The spectral gap from a supersymmetric partner

(a) On the line let W = 3x³ + x/4 and H₋ = −d²/dx² + W² − W′. Bound the gap Δ above its ground state.
(b) As in (a), with W = 3x³ + 3x/2.

Bounds are rounded outwards (lower ones down, upper ones up). Percentages come from the rounded numbers as printed.

(a) With Q = d/dx + W, H₋ = Q†Q annihilates the normalizable exp(−∫W). QQ† has the same spectrum without that zero, so Δ is the lowest level of H = QQ† = −d²/dx² + V, with V = W² + W′. V and its ground state are even, so only x > 0 is written. For x > 0, V = 9x⁶ + 3x⁴/2 + 145x²/16 + 1/4.

As H = H₋ + 2W′ and
  2W′ − 1/2 = 18x² ≥ 0
the Bakry–Émery bound is Δ ≥ 1/2 = 0.5.

For real w(x), integrating ‖ψ′ + wψ‖² by parts gives H = A†A + U, with A = d/dx + w and U = V + w′ − w² (w(0) = 0 leaves no boundary term). As A†A ≥ 0, Δ ≥ inf U, and a number lies under U if the difference can be written with no negative term.

With w = ax, U = 9x⁶ + 3x⁴/2 + (145/16 − a²)x² + a + 1/4, and inf U is largest near a = 3.19. For w = 10x/3,
  w′ = 10/3 and w² = 100x²/9
  U = 9x⁶ + 3x⁴/2 − 295x²/144 + 43/12
  U − 13/4 = 9x⁶ + 3x⁴/2 − 295x²/144 + 1/3 = (x² − 1/4)²(9x² + 16/3) + 2x⁴/3 + x²/18 ≥ 0
so Δ ≥ 13/4 = 3.25.

With w = bx³ + ax, U = (9 − b²)x⁶ + (3/2 − 2ab)x⁴ + (−a² + 3b + 145/16)x² + a + 1/4, and inf U is largest near a = 3.35 and b = 1.13. For w = 6x³/5 + 67x/20,
  w′ = 18x²/5 + 67/20 and w² = 36x⁶/25 + 201x⁴/25 + 4489x²/400
  U = 189x⁶/25 − 327x⁴/50 + 36x²/25 + 18/5
  U − 18/5 = 189x⁶/25 − 327x⁴/50 + 36x²/25 = (189/25)x²(x² − 109/252)² + 43x²/1680 ≥ 0
so Δ ≥ 18/5 = 3.6.

No orthogonality is needed for an upper bound on the partner. Take ψ = (1 + 3x²/2)φ with φ = e^(−3x²), so that ψ′/φ = −9x³ − 3x. Averaging over the normalized φ², ⟨xⁿ⁺²⟩/⟨xⁿ⟩ = (n + 1)/12, so ⟨x²⟩ = 1/12, ⟨x⁴⟩ = 1/48, ⟨x⁶⟩ = 5/576, ⟨x⁸⟩ = 35/6912 and ⟨x¹⁰⟩ = 35/9216. Then
  norm = ⟨9x⁴/4 + 3x² + 1⟩ = 3/64 + 1/4 + 1 = 83/64
  kinetic = ⟨81x⁶ + 54x⁴ + 9x²⟩ = 45/64 + 9/8 + 3/4 = 165/64
  potential = ⟨81x¹⁰/4 + 243x⁸/8 + 2169x⁶/64 + 117x⁴/4 + 157x²/16 + 1/4⟩ = 315/4096 + 315/2048 + 1205/4096 + 39/64 + 157/192 + 1/4 = 13529/6144
and Δ ≤ (165/64 + 13529/6144)/(83/64) = 29369/7968 < 3.686.

So 3.600 ≤ Δ ≤ 3.686, a gap of 2.3% of Δ itself. Numerically (uncertified) Δ ≈ 3.6807. On the same scale the lower bounds 0.500, 3.250 and 3.600 miss it by 86%, 12% and 2.2%, and the upper by 0.14%.

(b) For x > 0, V = 9x⁶ + 9x⁴ + 45x²/4 + 3/2.

As H = H₋ + 2W′ and
  2W′ − 3 = 18x² ≥ 0
the Bakry–Émery bound is Δ ≥ 3.

With w = ax, U = 9x⁶ + 9x⁴ + (45/4 − a²)x² + a + 3/2, and inf U is largest near a = 3.76. For w = 11x/3,
  w′ = 11/3 and w² = 121x²/9
  U = 9x⁶ + 9x⁴ − 79x²/36 + 31/6
  U − 126/25 = 9x⁶ + 9x⁴ − 79x²/36 + 19/150 = (x² − 1/10)²(9x² + 458/45) + (28/45)(x² − 1/5)² ≥ 0
so Δ ≥ 126/25 = 5.04.

With w = bx³ + ax, U = (9 − b²)x⁶ + (9 − 2ab)x⁴ + (−a² + 3b + 45/4)x² + a + 3/2, and inf U is largest near a = 3.94 and b = 1.67. For w = 17x³/10 + 197x/50,
  w′ = 51x²/10 + 197/50 and w² = 289x⁶/100 + 3349x⁴/250 + 38809x²/2500
  U = 611x⁶/100 − 1099x⁴/250 + 1033x²/1250 + 136/25
  U − 136/25 = 611x⁶/100 − 1099x⁴/250 + 1033x²/1250 = (611/100)x²(x² − 1099/3055)² + 2181x²/61100 ≥ 0
so Δ ≥ 136/25 = 5.44.

Take ψ = (1 + 3x²/2)φ with φ = e^(−27x²/8), so that ψ′/φ = −81x³/8 − 15x/4. Averaging over the normalized φ², ⟨xⁿ⁺²⟩/⟨xⁿ⟩ = 2(n + 1)/27, so ⟨x²⟩ = 2/27, ⟨x⁴⟩ = 4/243, ⟨x⁶⟩ = 40/6561, ⟨x⁸⟩ = 560/177147 and ⟨x¹⁰⟩ = 1120/531441. Then
  norm = ⟨9x⁴/4 + 3x² + 1⟩ = 1/27 + 2/9 + 1 = 34/27
  kinetic = ⟨6561x⁶/64 + 1215x⁴/16 + 225x²/16⟩ = 5/8 + 5/4 + 25/24 = 35/12
  potential = ⟨81x¹⁰/4 + 189x⁸/4 + 981x⁶/16 + 369x⁴/8 + 63x²/4 + 3/2⟩ = 280/6561 + 980/6561 + 545/1458 + 41/54 + 7/6 + 3/2 = 970/243
and Δ ≤ (35/12 + 970/243)/(34/27) = 395/72 < 5.4862.

So 5.4400 ≤ Δ ≤ 5.4862, a gap of 0.84% of Δ itself. Numerically (uncertified) Δ ≈ 5.48277. On the same scale the lower bounds 3.0000, 5.0400 and 5.4400 miss it by 45%, 8.1% and 0.78%, and the upper by 0.063%.